Bounds on the magnetization curve of the spin-1/2 Heisenberg antiferromagnet on a partly bond-decorated kisrhombille lattice, J = (1, 1, 1, 1)

Spins 1/2 sit on the infinite kisrhombille lattice with an extra site on each bond of one kind. Its 2D cell has twelve sites (A, B1, B2, C1 to C3, D1 to D6), and D6(1,0) is D6 shifted by (1,0) cells. Each cell's 24 bonds form four symmetry classes:
class 1, J₁ = 1: B1–D1, B1–D2, B1–D4, B2–D3, B2–D5, B2–D6(1,0) (making three-arm stars)
class 2, J₂ = 1: A–D1(0,−1), A–D2(1,−1), A–D3(0,−1), A–D4, A–D5, A–D6 (making six-arm stars)
class 3, J₃ = 1: B1–C1, B1–C2, B1–C3(−1,1), B2–C1(1,0), B2–C2, B2–C3 (original bonds, making a connected net)
class 4, J₄ = 1: A–C1, A–C1(1,−1), A–C2, A–C2(0,−1), A–C3, A–C3(−1,0) (original bonds, making a connected net)
H = Σ J Sᵢ·Sⱼ − h Σ Sᶻᵢ counts each bond once, with ħ = 1. Bound the ground-state energy per site e at every h ≥ 0, and the field h* at which all spins become polarized.

Decimal bounds and ranges are rounded outwards (lower ends down, upper ends up). Gaps come from the rounded bounds.

Let c₁, c₂, c₃, c₄ be the mean of ⟨S·S⟩ over each class, and m that of ⟨Sᶻ⟩, which by site letter is m = (1/12)m(A) + (1/6)m(B) + (1/4)m(C) + (1/2)m(D). Then e = (1/2)c₁ + (1/2)c₂ + (1/2)c₃ + (1/2)c₄ − hm. A piece with total spin T has Tᶻ ≤ T, so any rising line under its levels, plotted against T, is an operator inequality in Tᶻ. Averaged over the piece's symmetry copies, it holds for these means in any state. S₁, S₂, … are a piece's spins as listed, and a sum of spins shares its letter with its quantum number.

The bond B1–D1 has levels −3/4, 1/4 at T = 0, 1, so c₁ ≥ max[−3/4, m(B) + m(D) − 3/4].
The bond A–D1(0,−1) likewise gives c₂ ≥ max[−3/4, m(A) + m(D) − 3/4].
The bond B1–C1 likewise gives c₃ ≥ max[−3/4, m(B) + m(C) − 3/4].
The bond A–C1 likewise gives c₄ ≥ max[−3/4, m(A) + m(C) − 3/4].
(a) On the complete bipartite graph of 2 + 3 sites {A, B1, C1, C2, D4}, K = S₁+S₂, L = S₃+S₄+S₅ and T = K+L give K·L = (1/2)T(T+1) − (1/2)L(L+1) − (1/2)K(K+1). Its lowest level for each T is −5/2, −1, 3/2 at T = 1/2, 3/2, 5/2, and Tᶻ averages to m(A) + m(B) + 2m(C) + m(D). So
  c₁ + c₂ + 2c₃ + 2c₄ ≥ max[−5/2, (3/2)m(A) + (3/2)m(B) + 3m(C) + (3/2)m(D) − 13/4, (5/2)m(A) + (5/2)m(B) + 5m(C) + (5/2)m(D) − 19/4].
(b) On the six-arm star {A, D4, D5, D6, D1(0,−1), D3(0,−1), D2(1,−1)}, K = S₂+…+S₇ and T = S₁+K give S₁·K = (1/2)T(T+1) − (1/2)K(K+1) − 3/8. Its lowest level for each T is −1, −3/2, −2, 3/2 at T = 1/2, 3/2, 5/2, 7/2, and Tᶻ averages to m(A) + 6m(D). So
  6c₂ ≥ max[−2, (7/2)m(A) + 21m(D) − 43/4].
(c) On the four-arm star {A, C1, C2, C3, D4}, K = S₂+S₃+S₄+S₅ and T = S₁+K give S₁·K = (1/2)T(T+1) − (1/2)K(K+1) − 3/8. Its lowest level for each T is −1, −3/2, 1 at T = 1/2, 3/2, 5/2, and Tᶻ averages to m(A) + 3m(C) + m(D). So
  c₂ + 3c₄ ≥ max[−3/2, (5/2)m(A) + (15/2)m(C) + (5/2)m(D) − 21/4].
(d) The six-arm star {B1, C1, C2, D1, D2, D4, C3(−1,1)} has the levels of (b), and Tᶻ averages to m(B) + 3m(C) + 3m(D). So
  3c₁ + 3c₃ ≥ max[−2, (7/2)m(B) + (21/2)m(C) + (21/2)m(D) − 43/4].

Minimizing e under these, with c₁ ≤ 1/4, c₂ ≤ 1/4, c₃ ≤ 1/4, c₄ ≤ 1/4, |m(A)| ≤ 1/2, |m(B)| ≤ 1/2, |m(C)| ≤ 1/2 and |m(D)| ≤ 1/2, gives a broken line:
h | optimal c₁, c₂, c₃, c₄ | optimal m(A), m(B), m(C), m(D) | e ≥
0 to 266/67 | −175/684, −1/3, −281/684, −7/18 | −53/114, 0, 58/171, 169/342 | −25/36 − (401/1368)h
266/67 to 252/61 | −1/4, −29/94, −5/12, −56/141 | −43/94, 0, 1/3, 1/2 | −129/188 − (111/376)h
252/61 to 35/6 | −3/356, −65/356, −101/1068, −469/1068 | −43/178, 43/178, 221/534, 1/2 | −129/356 − (133/356)h
35/6 to 22/3 | 1/4, −1/3, 1/4, −7/18 | −1/2, 1/2, 1/2, 1/2 | −1/9 − (5/12)h
above 22/3 | 1/4, 1/4, 1/4, 1/4 | 1/2, 1/2, 1/2, 1/2 | 1/2 − (1/2)h
As e is concave in h, and its slope is at least −1/2, only the corners need proof, each by a positive combination of the inequalities:
  h = 0: e = (1/3)c₂ + (1/6)(c₂ + 3c₄) + (1/2)(c₁ + c₃) ≥ −1/9 − 1/4 − 1/3 = −25/36
  h = 266/67: e = (14/67)(c₁ − m(B) − m(D)) + (7/67)(c₃ − m(B) − m(C)) + (7/134)(2c₁ + 2c₂ + 4c₃ + 4c₄ − 3m(A) − 3m(B) − 6m(C) − 3m(D)) + (5/201)(12c₂ − 7m(A) − 42m(D)) + (13/134)(c₂ + 3c₄) + (3/134)(c₁ + c₃) + (11/402)(6c₁ + 6c₃ − 7m(B) − 21m(C) − 21m(D)) ≥ −21/134 − 21/268 − 91/268 − 215/402 − 39/268 − 1/67 − 473/804 = −249/134
  h = 252/61: e = (7/122)(−m(D)) + (133/610)(c₁ − m(B) − m(D)) + (63/610)(c₃ − m(B) − m(C)) + (7/122)(2c₁ + 2c₂ + 4c₃ + 4c₄ − 3m(A) − 3m(B) − 6m(C) − 3m(D)) + (3/122)(12c₂ − 7m(A) − 42m(D)) + (11/122)(c₂ + 3c₄) + (17/610)(6c₁ + 6c₃ − 7m(B) − 21m(C) − 21m(D)) ≥ −7/244 − 399/2440 − 189/2440 − 91/244 − 129/244 − 33/244 − 731/1220 = −465/244
  h = 35/6: e = (7/8)(−m(D)) + (7/15)(c₁ − m(B) − m(D)) + (7/15)(c₃ − m(B) − m(C)) + (1/36)(12c₂ − 7m(A) − 42m(D)) + (1/20)(c₂ + 3c₄) + (7/120)(2c₂ + 6c₄ − 5m(A) − 15m(C) − 5m(D)) + (1/180)(6c₁ + 6c₃ − 7m(B) − 21m(C) − 21m(D)) ≥ −7/16 − 7/20 − 7/20 − 43/72 − 3/40 − 49/80 − 43/360 = −61/24
  h = 22/3: e = (2/9)(−m(B)) + (1/12)(−m(C)) + (19/12)(−m(D)) + (1/2)(c₁ − m(B) − m(D)) + (1/2)(c₃ − m(B) − m(C)) + (1/36)(12c₂ − 7m(A) − 42m(D)) + (1/12)(2c₂ + 6c₄ − 5m(A) − 15m(C) − 5m(D)) ≥ −1/9 − 1/24 − 19/24 − 3/8 − 3/8 − 43/72 − 7/8 = −19/6

Trial states give upper bounds. In the cone state the spins have azimuth 0° at A, 0° at B1, 0° at B2, 180° at C1, 180° at C2, 180° at C3, 180° at D1, 180° at D2, 180° at D3, 180° at D4, 180° at D5, 180° at D6 in every cell, and one polar angle θ. So e ≤ −(1/2) sin²θ + (1/2) cos²θ − (1/2)h cos θ, which is least at cos θ = (1/4)h, up to 1.
State 1 has A and B1 down and the rest up: c₁ = 0, c₂ = −1/4, c₃ = 0, c₄ = −1/4 and m = 1/3, so e ≤ −1/4 − (1/3)h.
State 2 has A down and the rest up: c₁ = 1/4, c₂ = −1/4, c₃ = 1/4, c₄ = −1/4 and m = 5/12, so e ≤ −(5/12)h.
State 3 has all spins up: c₁ = 1/4, c₂ = 1/4, c₃ = 1/4, c₄ = 1/4 and m = 1/2, so e ≤ 1/2 − (1/2)h.

The pieces are added one at a time below. Gaps are relative to 0.500, the size of the trial energy at h = 0. The last column is what the inequalities allow once e is at most the trial energy, before that is rounded.
h | e ≥ from bonds | with (a) | with (b) | with (c) | with (d) | e ≤ | gap | m over its saturated value
0 | −1.500 | −1.000 | −0.896 | −0.896 | −0.695 | −0.500 (cone) | 39% | ≤ 0.69
2 | −2.000 | −1.500 | −1.396 | −1.396 | −1.281 | −0.916 (state 1) | 73% | 0.22 to 0.85
4 | −2.500 | −2.042 | −1.938 | −1.920 | −1.868 | −1.666 (state 2) | 40% | 0.48 to 0.90
6 | −3.000 | −2.875 | −2.771 | −2.612 | −2.612 | −2.500 (state 3) | 22% | 0.63 to 1.00

Above h = 22/3 the lower bound equals the polarized state's energy, so h* ≤ 22/3. The cone is lower than that state up to h = 4. Small tilts εu, with u = 9, 1, 1, −2, −2, −2, −1, −1, −1, −1, −1, −1 on A, B1, B2, C1, C2, C3, D1, D2, D3, D4, D5, D6, do better. As Σ(uᵢ − uⱼ)² is 24, 600, 54 and 726 by class, they change a cell's energy by ε²/2 times hΣSᵢuᵢ² − ΣJSᵢSⱼ(uᵢ − uⱼ)² = (101/2)h − 351, which is negative for h < 702/101. So 6.950 ≤ h* ≤ 7.334.